Seven strictly correlated electrons in a dome-shaped cloud with a Gaussian core

In continuous three-dimensional space, seven electrons have a density ρ that is the sum of a part ∝ exp(−r²), holding 2, and a part ∝ (1 − r²/100) for r < 10, holding 5. Pairs at distance d repel with w = 1/d. V is the least mean repulsion of any plan, a joint distribution of the 7 positions with density ρ.

Bounds on V are rounded outwards (lower ones down, upper ones up), and percentages come from the printed numbers unless stated otherwise. Each ⟨1/r⟩_k is rounded up.

A simple plan puts electron k in the k-th concentric shell of unit charge, in a random direction. By Newton's theorem it sees the inner ones as central charges, so V ≤ Σ(k − 1)⟨1/r⟩_k ≤ 1·0.714 + 2·0.312 + 3·0.193 + 4·0.156 + 5·0.134 + 6·0.115 ≤ 3.91.

Upper bounds. The mean number N(r) within r is 1, 2, … at r = 1.08, 1.99, 4.50, 5.86, 6.97, 8.07. Cut ρ into 1400 thin shells of equal weight, deal them into 200 equally likely configurations, optimize each one's angles and rotate it at random. Placing electrons at N(r) = t, 1 + t, 2 + t, … for 0 < t < 1 gives V ≤ 3.2832, the zigzag t, 2 − t, 2 + t, 4 − t, 4 + t, … gives 3.2416, and annealing the deal gives 3.2370 (4 s).

Lower bounds. Suppose w ≥ g = u(r) + u(r′) + Σ_{l≤L} K_l(r, r′) P_l(cos θ) at all radii and mutual angles θ, where each kernel K_l is positive semidefinite. Summed over all pairs and self-pairs, its term is a sum of squared multipole moments, which average at least those of ρ (zero for l > 0). So V ≥ 6∫ρu + ½∬ρρK₀ − ½Σ∫ρK_l(r, r). A semidefinite program finds g in 18 radial splines, and interval arithmetic checks it everywhere, lowering it slightly where needed. Gaps to the best plan are relative to its repulsion:
L | unknowns | V ≥ | gap | time | g at r = r′ = 5.2
0 | 171 | 2.7701 | 14% | 5 s | 0.096
1 | 342 | 3.2087 | 0.87% | 7 s | 0.133 + 0.045 cos θ
2 | 513 | 3.2310 | 0.19% | 9 s | 0.142 + 0.059 cos θ + 0.013 P₂
3 | 684 | 3.2312 | 0.18% | 10 s | 0.142 + 0.059 cos θ + 0.013 P₂
4 | 855 | no gain | 0.18% | 12 s | 0.142 + 0.059 cos θ + 0.013 P₂
Terms of g under 0.0005 in size are left out.

So 3.2312 ≤ V ≤ 3.2370. What follows is uncertified. In the best plan, multipole fluctuations account for 17% of the unrounded gap (l = 0), 10% (l = 1), 19% (l = 2) and 4% (l = 3). The rest is any other l, w − g on the plan's pairs, and discretization.

The bound's derivative approximates the Kantorovich potential v = δV/δρ; a trap −v would balance the repulsion. The last three columns are averages over the best plan, for an electron at r and for the count within r:
r | N(r) | ρ | v − v(9.2) | r² × outward force | distance to nearest neighbour | count's variance
0.54 | 0.20 | 0.27 | 1.21 | 0.06 | 2.2 | 0.16
0.84 | 0.60 | 0.18 | 1.14 | 0.18 | 2.0 | 0.24
1.2 | 1.20 | 0.088 | 1.05 | 0.39 | 2.1 | 0.35
1.8 | 1.89 | 0.017 | 0.885 | 0.86 | 2.2 | 0.29
3.6 | 2.54 | 0.0026 | 0.511 | 2.06 | 3.6 | 0.25
4.8 | 3.19 | 0.0023 | 0.345 | 2.68 | 4.9 | 0.15
5.6 | 3.78 | 0.0020 | 0.259 | 3.02 | 5.6 | 0.77
6.4 | 4.47 | 0.0018 | 0.187 | 3.44 | 6.1 | 0.59
7.1 | 5.12 | 0.0015 | 0.133 | 3.76 | 7.0 | 0.15
7.8 | 5.77 | 0.0012 | 0.0836 | 4.05 | 7.2 | 0.56
8.6 | 6.42 | 0.00078 | 0.0339 | 4.35 | 7.5 | 0.24
9.2 | 6.79 | 0.00046 | 0 | 4.53 | 8.0 | 0.17

How closely the rounded series for g follow w at r = r′ = 5.2 (rounded and not yet lowered, they can slightly exceed it):
θ | w | L = 1 | L = 2 | L = 3
15° | 0.737 | 0.176 | 0.211 | 0.211
30° | 0.372 | 0.172 | 0.201 | 0.201
45° | 0.251 | 0.165 | 0.187 | 0.187
60° | 0.192 | 0.156 | 0.170 | 0.170
75° | 0.158 | 0.145 | 0.152 | 0.152
90° | 0.136 | 0.133 | 0.136 | 0.136
105° | 0.121 | 0.121 | 0.122 | 0.122
120° | 0.111 | 0.111 | 0.111 | 0.111
150° | 0.100 | 0.094 | 0.099 | 0.099
180° | 0.096 | 0.088 | 0.096 | 0.096

Each program's dual is a relaxed pair distribution. In any plan 7 + 2⟨Σ_{i<j} P_l(cos θ)⟩ is a mean square, but these distributions need to keep it nonnegative only for l ≤ L:
l | L = 1 | L = 2 | L = 3 | plan
1 | 0.2 | 0.05 | 0.1 | 0.1
2 | −9 | 2.6 | 2.7 | 4
3 | 13 | 1.4 | 3 | 6
4 | 16 | 20 | 20 | 18
5 | 1.0 | −1.4 | 0.4 | 3
6 | 4 | 11 | 11 | 11

Some of the plan's configurations, as radii and angles from the outermost, with their repulsion before rounding:
7.7 at 0°, 7.3 at 139°, 6.6 at 105°, 6.5 at 104°, 2.3 at 78°, 2.2 at 77°, 0.42 at 114°: repulsion 3.27
7.3 at 0°, 7.3 at 137°, 7.0 at 110°, 6.1 at 97°, 3.0 at 85°, 1.6 at 71°, 0.63 at 112°: repulsion 3.26
9.0 at 0°, 7.8 at 165°, 5.6 at 97°, 5.6 at 97°, 3.7 at 82°, 1.3 at 21°, 0.78 at 174°: repulsion 3.21
8.7 at 0°, 8.1 at 171°, 5.4 at 94°, 5.3 at 94°, 4.0 at 85°, 1.1 at 12°, 0.90 at 178°: repulsion 3.21
8.3 at 0°, 8.3 at 172°, 5.3 at 92°, 5.3 at 92°, 4.1 at 86°, 1.0 at 8°, 1.0 at 180°: repulsion 3.21